Borromean windows of AAABB and its parts, in two-Yukawa wells

Particles move in the three-dimensional continuum at zero total momentum, with H = Σkᵢpᵢ² + gΣxᵢⱼ v(rᵢⱼ), p = −i∇ and v(r) = 2 exp(−3r)/r − exp(−r)/r. Here k = ħ²/2m is 1 for A and 1/5 for B, and x is 0.83 for AA, 1 for AB and 0.17 for BB. Like particles are bosons. For AAA, AAB, ABB, AAAB, AABB and AAABB, numbered as written, bound the critical g above which H has negative spectrum. Which can be bound while none of their parts is?

Bounds are rounded outwards (lower ones down, upper ones up), which can only narrow a proved window. The table's ratios come from the printed bounds, and are also rounded outwards.

Counting nodes at zero energy shows that p² + gv first binds at g₀ ∈ [2.9453, 2.9454]. So a pair binds at g₀(kᵢ + kⱼ)/x, which is in [7.097, 7.098] for AA, [3.534, 3.535] for AB and [6.930, 6.931] for BB.
If the kinetic energy T is at least Σaᵢⱼpᵢⱼ², with each pᵢⱼ conjugate to rᵢⱼ, then H ≥ 0 for g ≤ g₀ min(a/x). The naive shares (kᵢ + kⱼ)/(number of bodies − 1) drop each pair's overall motion, and Hall and Post's (kᵢ + kⱼ)(mᵢ + mⱼ)/Σm do not. Better still, take a simplex with squared edges Dᵢⱼ, put (Dⱼₗ − Dᵢₗ)/2Dᵢⱼ of each spectator's pₗ into pᵢⱼ, match T whenever pᵢ = −pⱼ and the rest vanish, and tune D until a is nearly proportional to x. Shares and their equations are exact rationals, used unrounded, and decimals of a/x are rounded down. In the other direction, a trial state has negative energy above g = ⟨T⟩/⟨−Σxv⟩.

AAA. For AA, the naive a/x = 1.204 gives 3.546, and Hall and Post's 1.606 gives 4.730.

AAB. For AA and AB, the naive a/x = (1.204, 3/5) gives 1.767, and Hall and Post's (0.6884, 36/35) gives 2.027. Edges D₁₂ = 19 and D₁₃ = 12 give p₁₂ = (p₁ − p₂)/2 and p₁₃ = (p₁ − p₃)/2 − (7/24)p₂. Matching needs
a₁₂ + 1.2535 a₁₃ ≈ 2
(1/4) a₁₂ + 1.0434 a₁₃ ≈ 1.2
so T ≈ 0.7981 p₁₂² + 0.9589 (p₁₃² + p₂₃²). Now a/x ≥ (0.9615, 0.9588), and nothing binds up to 2.823.

ABB. For AB and BB, the naive a/x = (3/5, 20/17) gives 1.767, and Hall and Post's (0.6545, 2.139) gives 1.927. Edges D₁₂ = 31 and D₂₃ = 24 give p₁₂ = (p₁ − p₂)/2 − (7/62)p₃ and p₂₃ = (p₂ − p₃)/2. Matching needs
1.3757 a₁₂ + (1/4) a₂₃ ≈ 1.2
0.2997 a₁₂ + a₂₃ ≈ 0.4
so T = 0.84568 (p₁₂² + p₁₃²) + 0.14656 p₂₃². Now a/x ≥ (0.8456, 0.8621), and nothing binds up to 2.490.

AAAB. For AA and AB, the naive a/x = (0.8032, 2/5) gives 1.178, and Hall and Post's (0.6024, 9/10) gives 1.774. Edges D₁₂ = 46 and D₁₄ = 29 give p₁₂ = (p₁ − p₂)/2 and p₁₄ = (p₁ − p₄)/2 − (17/58)(p₂ + p₃). Matching needs
(3/2) a₁₂ + 1.2580 a₁₄ ≈ 2
(1/2) a₁₂ + 1.0856 a₁₄ ≈ 1.2
so T ≈ 0.6620 (p₁₂² + p₁₃² + p₂₃²) + 0.8005 (p₁₄² + p₂₄² + p₃₄²). Now a/x ≥ (0.7975, 0.8004), and nothing binds up to 2.348.

AABB. For AA, AB and BB, the naive a/x = (0.8032, 2/5, 0.7843) gives 1.178, and Hall and Post's (0.4016, 3/5, 1.960) gives 1.182. Edges D₁₂ = 79, D₁₃ = 54 and D₃₄ = 35 give p₁₂ = (p₁ − p₂)/2, p₁₃ = (p₁ − p₃)/2 − (25/108)p₂ − (19/108)p₄ and p₃₄ = (p₃ − p₄)/2. Matching needs
a₁₂ + 2.1403 a₁₃ ≈ 2
(1/4) a₁₂ + 1.5321 a₁₃ + (1/4) a₃₄ ≈ 1.2
0.4201 a₁₃ + a₃₄ ≈ 0.4
so T ≈ 0.5603 p₁₂² + 0.6727 (p₁₃² + p₁₄² + p₂₃² + p₂₄²) + 0.1174 p₃₄². Now a/x ≥ (0.6750, 0.6726, 0.6906), and nothing binds up to 1.981.

AAABB. For AA, AB and BB, the naive a/x = (0.6024, 3/10, 10/17) gives 0.883, and Hall and Post's (0.3707, 0.5538, 1.809) gives 1.091. Edges D₁₂ = 106, D₁₄ = 71 and D₄₅ = 42 give p₁₂ = (p₁ − p₂)/2, p₁₄ = (p₁ − p₄)/2 − (35/142)(p₂ + p₃) − (29/142)p₅ and p₄₅ = (p₄ − p₅)/2. Matching needs
(3/2) a₁₂ + 2.2289 a₁₄ ≈ 2
(1/2) a₁₂ + 1.6280 a₁₄ + (1/4) a₄₅ ≈ 1.2
0.5249 a₁₄ + a₄₅ ≈ 0.4
so T ≈ 0.4792 (p₁₂² + p₁₃² + p₂₃²) + 0.5748 (p₁₄² + p₁₅² + p₂₄² + p₂₅² + p₃₄² + p₃₅²) + 0.09828 p₄₅². Now a/x ≥ (0.5773, 0.5748, 0.5780), and nothing binds up to 1.692.

Sums of correlated Gaussians (their number and time in brackets) give upper bounds. The last column is the critical g relative to the g at which one of the cluster's pairs first binds, so it is at most 1.
cluster | critical g ≥ | ≤, small basis | ≤, large basis | ratio
AAA | 4.730 | 5.686 (8, 0.4 s) | 5.668 (32, 5.7 s) | [0.666, 0.799]
AAB | 2.823 | 3.344 (8, 0.1 s) | 3.308 (32, 1.5 s) | [0.798, 0.937]
ABB | 2.490 | 3.013 (8, 0.2 s) | 2.979 (32, 1.9 s) | [0.704, 0.843]
AAAB | 2.348 | 2.996 (6, 0.3 s) | 2.954 (28, 6.4 s) | [0.664, 0.836]
AABB | 1.981 | 2.522 (10, 0.7 s) | 2.509 (48, 17 s) | [0.560, 0.710]
AAABB | 1.692 | 2.231 (6, 1.3 s) | 2.207 (28, 34 s) | [0.478, 0.625]
AAA is bound with no bound part for 5.668 < g ≤ 7.097. AAB is bound with no bound part for 3.308 < g ≤ 3.534. ABB is bound with no bound part for 2.979 < g ≤ 3.534. AAAB has negative spectrum before any pair does, but AAB is only excluded up to 2.823, so which of them binds first is undecided. AABB has negative spectrum before any pair does, but ABB is only excluded up to 2.490, so which of them binds first is undecided. AAABB has negative spectrum before any pair does, but AABB is only excluded up to 1.981, so which of them binds first is undecided.